Exact dimer ground states of a spin-1 chain with one dimer and a lone spin per cell

Each cell n ∈ ℤ has spins aₙ, bₙ and cₙ of length 1 (ħ = 1), in that order. With Tₙ = aₙ + bₙ,

H = D + λV, D = Σₙ 0.5 Tₙ², V = Σₙ [aₙ·Tₙ₊₁ + cₙ·Tₙ₊₁ − cₙ·Tₙ + aₙ₊₁·Tₙ].

Singlets on these dimers have energy 0. Bracket the range −λ₋ ≤ λ ≤ λ₊ in which no state is lower.

Bounds are rounded outwards (lower ones down, upper ones up), but values after ≈ are rounded to the nearest. Percentages come from the printed bounds.

If C is a spin, or a sum of spins, outside a dimer of total spin T, and has length at most ℓ, then −r T²/2 ≤ C·T ≤ ℓ T²/2, with r = 1 for ℓ = ½ and ℓ + 1 otherwise, the triplet being the worst case. H ≥ 0 as long as each dimer's term in D pays for its terms in λV.

For λ > 0, the terms of V, grouped by dimer, obey (aₙ₋₁ + cₙ₋₁ + aₙ₊₁)·Tₙ − cₙ·Tₙ ≥ −(4 + 1) Tₙ²/2, so λ₊ ≥ 1/5. H is also the sum of the translates of

(1/6) T₁² + (1/3) T₂² + λ[a₁·T₂ + c₁·T₂ − c₁·T₁ + a₂·T₁],

which on a₁…b₂ first turns negative at |λ| = 0.2564 for total spin 0, 0.2150 for 1, 0.2143 for 2 and 0.2831 for 3 (and no sooner for any other), so λ₊ ≥ 0.214.

Any state with ⟨λV⟩ < 0 wins once |λ| > ⟨D⟩/|⟨V⟩|. Trial states that gained little or nothing are left out. As a product state that repeats every two cells, couple a₁ + c₁ (spin 2) with b₂ to total spin 1, pointing up, so that, for example, ⟨a₁·b₂⟩ = −3/2, ⟨aᶻ₁⟩ = 3/4 and ⟨bᶻ₂⟩ = −1/2; likewise a₂ + c₂ with b₃, pointing down. Per cell this has ⟨D⟩ = 19/8 and ⟨V⟩ = −103/16, so λ₊ ≤ 38/103 ≈ 0.3689. The best state of a finite run, with singlets and unpolarized lone spins elsewhere, gives λ₊ ≤ 0.3216 on c₁…b₃ (total spin 0) and 0.2875 on c₁…c₃ (1). Matrix-product states of bond dimension χ give λ₊ ≤ 1.0450/3.8845 ≤ 0.2691 (χ = 4), 0.9468/3.6810 ≤ 0.2573 (χ = 8), 0.8402/3.3096 ≤ 0.2539 (χ = 16) and 0.8255/3.2640 ≤ 0.253 (χ = 32). The shares printed above for a₁…b₂ are rounded, so its optimized bound below is higher. Sharing each term among its copies in a cluster, equally or optimally, gives these lower bounds on λ₊:

best cluster tried of each length | equal shares | optimized | short of 0.253 by | time
a₁…b₂ | 0.2079 | 0.215 | 15% | 0.04 s
a₁…c₂ | 0.185 | 0.215 | 15% | 0.09 s
a₁…a₃ | 0.160 | 0.221 | 13% | 0.4 s
a₁…b₃ | 0.196 | 0.234 | 7.5% | 4 s

So 0.234 ≤ λ₊ ≤ 0.253. The lower bound comes from the row a₁…b₃, and the upper from the state with χ = 32, by separate certificates that are not printed.

For λ < 0, the terms of −V, grouped by dimer, obey cₙ·Tₙ − (aₙ₋₁ + cₙ₋₁ + aₙ₊₁)·Tₙ ≥ −(2 + 3) Tₙ²/2, so λ₋ ≥ 1/5. H is also the sum of the translates of

0.34 T₂² + 0.16 T₃² + λ[a₂·T₃ + 0.28 c₁·T₂ + 0.72 c₂·T₃ − c₂·T₂ + a₃·T₂],

which on c₁…b₃ first turns negative at |λ| = 0.3333 for total spin 0, 0.2729 for 1, 0.2769 for 2 and 0.2755 for 3 (and no sooner for any other), so λ₋ ≥ 0.272.

As a product state that repeats every cell, couple a₁ + c₁ (spin 2) with b₁ to total spin 1, pointing up, so that, for example, ⟨a₁·b₁⟩ = −3/2, ⟨aᶻ₁⟩ = 3/4 and ⟨bᶻ₁⟩ = −1/2. Per cell this has ⟨D⟩ = 1/2 and ⟨V⟩ = 17/16, so λ₋ ≤ 8/17 ≈ 0.4706. Finite runs give λ₋ ≤ 0.3780 on c₁…c₂ (total spin 1), 0.3387 on a₁…c₂ (1), 0.3288 on c₁…c₃ (0) and 0.3156 on a₁…b₃ (1). Matrix-product states give λ₋ ≤ 0.6312/2.0175 ≤ 0.3129 (χ = 4), 0.5999/1.9792 ≤ 0.3032 (χ = 8) and 0.5897/1.9583 ≤ 0.3012 (χ = 16). The shares printed above for c₁…b₃ are rounded, so its optimized bound below is higher. Clusters give these lower bounds on λ₋:

best cluster tried of each length | equal shares | optimized | short of 0.3012 by | time
a₁…b₂ | 0.221 | 0.266 | 12% | 0.04 s
c₁…b₃ | 0.198 | 0.273 | 9.4% | 0.1 s
c₁…c₃ | 0.267 | 0.275 | 8.7% | 0.4 s
a₁…b₃ | 0.210 | 0.284 | 5.7% | 4 s

So 0.284 ≤ λ₋ ≤ 0.3012. The lower bound comes from the row a₁…b₃, and the upper from the state with χ = 16, by separate certificates that are not printed.